A spin-3 Bose gas with collision energies 0, 7, 5, 1: bounds for all particle numbers

N bosons of spin f = 3 share one spatial mode, so each has 7 states. With n_F the number of pairs of total spin F = 0, 2, 4, 6,
H = 7 n₂ + 5 n₄ + n₆.
Bound the ground-state energy E_N for every N, and the energy per pair e = lim 2E_N/N².

After allowing for any numerical error, bounds are rounded outwards (lower ones down, upper ones up). Gaps and percentages come from the printed numbers.

The energy per pair is linear in the fractions x_F of pairs with each F, and any condensate bounds it from above. In one Zeeman state the x_F are squared Clebsch–Gordan coefficients, and the energies are about 1 for |3⟩, 2.818 for |2⟩, 3.753 for |1⟩ and 2.935 for |0⟩. The lowest has x = (0, 0, 0, 1). Among all superpositions of two Zeeman states, the following have the two lowest interior minima. The state √p |2⟩ + √(1 − p) |1⟩ has (31/11) p² + (289/77) (1 − p)² + (38/11) p(1 − p), which is 134/55 ≤ 2.4364 at p = 13/20. The state √p |1⟩ + √(1 − p) |0⟩ has (289/77) p² + (226/77) (1 − p)² + (318/77) p(1 − p), which is 5719/2167 ≤ 2.6392 at p = 67/197. A search over all 7 amplitudes finds nothing below the best of these, so e ≤ 1.0000, with x ≈ (0, 0, 0, 1.000).

For k = 1, …, 6, the rank-k multipole's square, N + 2 Σ R_k(F) n_F with the 6j symbol R_k(F) = 7{3 3 F; 3 3 k}, isn't negative. So G_k = Σ R_k(F) x_F ≥ −1/(N − 1), which tends to 0. Minimizing over the x_F under such conditions bounds e from below. Start from e ≥ 0 at x₀ = 1, and each time impose the violated one that gains most.
1. G₅ = (−132 x₀ + 55 x₂ + 34 x₄ + x₆)/132 is −1 there. Imposing G₅ ≥ 0 gives e ≥ 0.9924, at x₀ = 1/133 and x₆ = 132/133. In its place, G₃ (which was −1.0) would give 0.8571 and G₁ (which was −1.0) would give 0.5714.
All 6 now hold. As Σ x_F = 1,
7 x₂ + 5 x₄ + x₆ = 132/133 + (132/133) G₅ + (744/133) x₂ + (499/133) x₄,
so for every N, (132/133) N(N − 1) − (132/133) N ≤ 2E_N ≤ N(N − 1).

Unrounded, the best condensate has G₁ ≈ 0.75, G₂ ≈ 0.42, G₃ ≈ 0.17, G₄ ≈ 0.045, G₅ ≈ 0.0076, G₆ ≈ 0.00058. Its excess of 0.0076 over 0.9924 comes from the certificate's terms (multiplier times value in the unrounded state), led by (132/133)·0.00758 for G₅ (99%). The other 1% is rounding.

Any q of the bosons have at least the q-particle ground energy, so that energy per pair also bounds e. It can be taken for the plain H, or after subtracting the best multiples of the G_k.
q | levels | e ≥, plain | e ≥, with G_k | gap | time
2 | 4 | 0.0000 | 0.9924 | 0.33% | <1 ms
3 | 8 | 0.9999 | 0.9999 | 0.0043% | 20 ms
4 | 18 | 0.9999 | 0.9999 | 0.0043% | 30 ms
6 | 58 | 0.9999 | 0.9999 | 0.0043% | 40 ms
8 | 151 | 0.9999 | 0.9999 | 0.0043% | 40 ms
12 | 676 | 0.9999 | 0.9999 | 0.0043% | 0.4 s
Gaps are shares of 93/28 − 1.0000, the gain over the mean pair energy. So 0.9999 ≤ e ≤ 1.0000, with the lower bound from the row q = 3, whose own certificate isn't printed.

At finite N, the bounds on E_N are:
N | ≥ (same certificate) | ≥ (linear program at this N) | ≤ (diagonalization) | ≤ (condensate)
8 | 23.8 | 23.8 | 28.0 | 28.0
9 | 31.2 | 31.2 | 36.0 | 36.0
12 | 59.5 | 59.5 | 66.0 | 66.0
16 | 111.1 | 111.1 | 120.0 | 120.0
24 | 262.0 | 262.0 | 276.0 | 276.0